Densest packings on the honeycomb lattice that avoid given separations

The infinite honeycomb lattice consists of the integer points (x, y) with x − y not divisible by 3, with metric R² = x² + xy + y². Each site has an occupation n = 0 or 1. Pairs fall into symmetry classes, and no two particles may form a pair of an excluded class.

class | R² | example | pairs per site
2 | 3 | (2,0) to (0,1) | 3
3 | 4 | (−1,0) to (1,0) | 3/2
4 | 7 | (−2,0) to (0,1) | 3
5 | 9 | (−2,0) to (1,0) | 3
6 | 12 | (−2,0) to (0,2) | 3

Bound the greatest density θ of this hard-core gas, over all configurations, when the excluded classes are {4, 5}, {2, 4, 5}, {2, 3, 4, 5} or {2, 3, 4, 5, 6}.

An inequality that holds in every state of a small cluster can be averaged over all the cluster's symmetry images. That makes it a linear constraint on θ = ⟨n⟩ in any configuration, periodic or not. Below, a, b, c, … are the values on a cluster's sites, in order, and brackets give the classes of their pairs.

Excluding {4, 5}.
On the pair a (−2,0), b (0,1) [excluded], ⟨(1−a)(1−b)⟩ = 1 − 2θ ≥ 0. Hence θ ≤ 1/2.
On the equilateral triangle a (0,1), b (3,1), c (0,4) [all pairs excluded], only one particle fits, so 1 − 3θ ≥ 0. Hence θ ≤ 1/3.
With particles only where x − y ≡ 1, 8 mod 9 (6-site cell), θ = 1/3 is attained.

Excluding {2, 4, 5}.
On the rhombus a (1,−1), b (−1,0), c (2,0), d (0,1) [all pairs excluded], only one particle fits, so 1 − 4θ ≥ 0. Hence θ ≤ 1/4.
With particles only at (0,1), (2,1), with periods (2,2), (−2,4) (8-site 2×2 cell), θ = 1/4 is attained.

Excluding {2, 3, 4, 5}.
On a cluster of 24 sites, optimized weights (not listed), checked on all 868 allowed states, give 10 − 57θ ≥ 0. Hence θ ≤ 10/57.
With particles only at (5,−2), (−2,−1), (1,0), (8,0), (−6,1), (0,1), (8,1), (4,2), (4,3), (0,5), with periods (1,7), (11,−10) (58-site cell), θ = 5/29, which is 5/1653 short.

Excluding {2, 3, 4, 5, 6}.
On the centred hexagon a (2,−2), b (0,−1), c (3,−1), d (1,0), e (−1,1), f (2,1), g (0,2) [all pairs excluded], only one particle fits, so 1 − 7θ ≥ 0. Hence θ ≤ 1/7.
With particles only where 4x − y ≡ 1, 17 mod 21 (14-site √7×√7 cell), θ = 1/7 is attained.

excluded classes | sites in the largest cluster that the bound uses | upper bound | packing's density | gap relative to that density
{4, 5} | 3 | 1/3 | 1/3 | 0
{2, 4, 5} | 4 | 1/4 | 1/4 | 0
{2, 3, 4, 5} | 24 | 10/57 | 5/29 | 1.8%
{2, 3, 4, 5, 6} | 7 | 1/7 | 1/7 | 0